Choosing moments to bound the energy of a seven-site piece of the triangular lattice in the Hubbard model

The sites, with one orbital each, lie on a triangular grid:

       1
 2   3   4   5
       6
     7

The eight nearest-neighbour bonds are 2–3–4–5, 6–7, 1–3, 1–4, 3–6 and 4–6. The Hamiltonian is H = −t Σ hᵢⱼ + Σ εᵢnᵢ + U Σ nᵢ↑nᵢ↓, where hᵢⱼ = Σσ (c†ᵢσ cⱼσ + h.c.) hops along a bond. Here t = 1 and U = 8, so energies are in units of t. The site energy εᵢ is −2 on site 7, and 0 elsewhere.

E₀ is the lowest energy of this finite lattice model with six electrons. Which of nine families of constraints raise a lower bound on it most cheaply?

Bounds are rounded outwards (lower ones down, upper ones up). Unless stated otherwise, gaps and percentages come from the printed numbers.

The one-electron levels are −3, −2.115, −0.618, 0, 0.254, 1.618 and 1.861, so six free electrons close a shell below a gap of 0.618, at a total of −11.47. With the interaction, the best determinant found, which breaks spin symmetry with |n↑ − n↓| up to 0.96, gives E₀ ≤ −5.3125, and a Lanczos vector of spin 0 over 1225 determinants gives E₀ ≤ −6.2862. Their difference, 0.9737, serves as the correlation energy.

A ground state makes the matrix ⟨A†B⟩ positive semidefinite for A, B in any list of operators, and has ⟨A†(Σnᵢ − 6)⟩ = 0, so the least ⟨H⟩ under these conditions is a lower bound. The first list has 1, cᵢσ, nᵢ, nᵢ↑nᵢ↓, cᵢ↑cᵢ↓, the spins Sᵢ and their adjoints. Averaging over spin rotations and the symmetry (2↔5, 3↔4) leaves 99 unknown moments, and the bound is −10.5053. No state has the optimal moments found. They make site 7 empty, single and double with probabilities p₀ = 0.000, p₁ = 1.000 and p₂ = 0.000, for which Cauchy–Schwarz limits |⟨h₆₇⟩| to √(8p₁)(√p₀ + √p₂) = 0.00, yet they have 1.78.

At site 6 the equations of motion are
  [c₆↑, H] = −c₃↑ − c₄↑ − c₇↑ + 8n₆↓c₆↑,
  [n₆↓c₆↑, H] = 8n₆↓c₆↑ − (n₆↓c₃↑ − S⁻₆c₃↓ + c†₃↓c₆↑c₆↓) − (n₆↓c₄↑ − S⁻₆c₄↓ + c†₄↓c₆↑c₆↓) − (n₆↓c₇↑ − S⁻₆c₇↓ + c†₇↓c₆↑c₆↓).
They suggest some of these nine candidates, each taken together with adjoints, spin-rotated images and i ↔ j:
- Hubbard operators: nᵢ↓cᵢ↑ on the 7 sites
- bond hops: c†ᵢσ cⱼσ′ on the 8 bonds
- spin-dressed electrons: Sᶻᵢcⱼ↑ + S⁻ᵢcⱼ↓ on the 8 bonds
- charge-dressed electrons: nᵢcⱼ↑ on the 8 bonds
- pair-dressed holes: c†ⱼ↓cᵢ↑cᵢ↓ on the 8 bonds
- exchange operators: Sᵢ·Sⱼ on the 8 bonds
- distant spin dressings: Sᶻᵢcₖ↑ + S⁻ᵢcₖ↓ on the 9 pairs i, k two bonds apart
- three-site operators: the spin-½ parts of c†cc, one factor per site, on the 12 connected triples
- stationarity conditions: ⟨[H, A†B]⟩ = 0, true of any eigenstate, for A and B of the form cᵢ↑ or nᵢ↓cᵢ↑

Each round tries every candidate left. The table gives the share of the remaining gap that it closes, and in brackets the moments that it adds. Of those that close at least 2% and a third of the round's largest share, the best per added moment is kept. A row ends when its family is kept. We stop after six rounds. Figures for sets whose bounds aren't printed use unrounded values.

candidate | round 1 | round 2 | round 3 | round 4 | round 5 | round 6
Hubbard operators | 78% (37)
bond hops | 74% (119) | 18% (110) | 7% (87) | 3% (66) | 1% (47) | 1% (38)
spin-dressed electrons | 0% (107) | 67% (128)
charge-dressed electrons | 38% (105) | 28% (126) | 20% (174) | 30% (227)
pair-dressed holes | 53% (95) | 10% (127) | 12% (173) | 21% (229) | 46% (277)
exchange operators | 0% (56) | 0% (56) | 0.1% (52) | 0.2% (39) | <0.1% (39) | <0.1% (39)
distant spin dressings | 0% (131) | 45% (156) | 39% (237)
three-site operators | 0% (762) | 13% (925) | 44% (1066) | 31% (1263) | 49% (1193) | 57% (1095)
stationarity conditions | 0% (46) | 4% (33) | 4% (33) | 1% (33) | 1% (33) | 16% (0)

round | added | moments | largest block | seconds for the kept set | E₀ ≥ | gap/correlation energy
1 | Hubbard operators | 136 | 10 | 0.06 | −7.2233 | 96%
2 | spin-dressed electrons | 264 | 19 | 0.1 | −6.5962 | 32%
3 | distant spin dressings | 501 | 29 | 0.3 | −6.4765 | 20%
4 | charge-dressed electrons | 728 | 38 | 0.6 | −6.4200 | 14%
5 | pair-dressed holes | 1005 | 47 | 1.2 | −6.3585 | 7.4%
6 | three-site operators | 2100 | 83 | 12 | −6.3174 | 3.2%

The spin-dressed electrons work together with the Hubbard operators: they raise the bound by under 0.001 in round 1, but by 0.6271 in round 2. Once the Hubbard operators are in, the gain from bond hops falls from 3.103 to 0.172. Leaving one family out of the final set multiplies its gap by 4.0 (Hubbard operators), 5.3 (spin-dressed electrons), 1.59 (distant spin dressings), 3.1 (charge-dressed electrons), 2.2 (pair-dressed holes) and 2.3 (three-site operators).

Here are some uncertified moments of the optima found, beside the symmetry-averaged trial state's. Spin correlations are left out where the energy needn't fix them yet.

moment | round 1 | round 2 | round 6 | trial state
⟨n₁⟩ | 0.864 | 0.839 | 0.818 | 0.810
⟨n₂⟩ | 0.914 | 0.914 | 0.928 | 0.933
⟨n₃⟩ | 0.736 | 0.729 | 0.716 | 0.714
⟨n₆⟩ | 0.835 | 0.869 | 0.880 | 0.881
⟨n₇⟩ | 1.001 | 1.006 | 1.014 | 1.015
⟨n₁↑n₁↓⟩ | 0.015 | 0.022 | 0.023 | 0.024
⟨n₂↑n₂↓⟩ | 0.008 | 0.009 | 0.007 | 0.007
⟨n₃↑n₃↓⟩ | 0.031 | 0.030 | 0.034 | 0.035
⟨n₆↑n₆↓⟩ | 0.022 | 0.030 | 0.032 | 0.032
⟨n₇↑n₇↓⟩ | 0.027 | 0.034 | 0.037 | 0.037
⟨h₁₃⟩ | 0.803 | 0.802 | 0.816 | 0.834
⟨h₂₃⟩ | 0.881 | 0.680 | 0.580 | 0.559
⟨h₃₄⟩ | 0.697 | 0.823 | 0.916 | 0.923
⟨h₃₆⟩ | 0.726 | 0.645 | 0.590 | 0.578
⟨h₆₇⟩ | 0.840 | 0.809 | 0.804 | 0.806
⟨S₁·S₃⟩ | – | −0.223 | −0.187 | −0.194
⟨S₂·S₃⟩ | – | −0.182 | −0.140 | −0.126
⟨S₃·S₄⟩ | – | −0.131 | −0.159 | −0.157
⟨S₃·S₆⟩ | – | −0.168 | −0.109 | −0.108

The mean occupations per one-electron orbital, each rounded on its own, are:

level | round 1 | round 2 | round 6 | trial state
−3.000 | 1.747 | 1.680 | 1.678 | 1.681
−2.115 | 1.289 | 1.313 | 1.305 | 1.304
−0.618 | 1.211 | 1.189 | 1.164 | 1.164
0.000 | 0.945 | 0.814 | 0.779 | 0.770
0.254 | 0.697 | 0.736 | 0.724 | 0.722
1.618 | 0.109 | 0.119 | 0.153 | 0.153
1.861 | 0.003 | 0.147 | 0.196 | 0.207

With the multipliers checked in interval arithmetic, the families kept give −6.3174 ≤ E₀ ≤ −6.2862. For other values of U, here is the bracket with the first list and Hubbard operators, and the share of it that one more family closes.

U | −8 | −2 | 1 | 2 | 4 | 16
E₀ ≤ | −30.216 | −15.219 | −10.026 | −8.903 | −7.478 | −5.507
E₀ ≥ | −30.746 | −15.446 | −10.106 | −9.139 | −8.099 | −6.543
bond hops | 13% | 15% | 2% | 5% | 21% | 11%
spin-dressed electrons | 23% | 43% | 64% | 64% | 69% | 66%
charge-dressed electrons | 46% | 46% | 30% | 27% | 27% | 37%
pair-dressed holes | 29% | 33% | 20% | 18% | 16% | 6%
exchange operators | 0% | 0% | 0% | 0% | 0% | 0%
distant spin dressings | 5% | 22% | 47% | 47% | 48% | 41%
three-site operators | 17% | 34% | 23% | 19% | 16% | 10%
stationarity conditions | 2% | 2% | 2% | 5% | 5% | 3%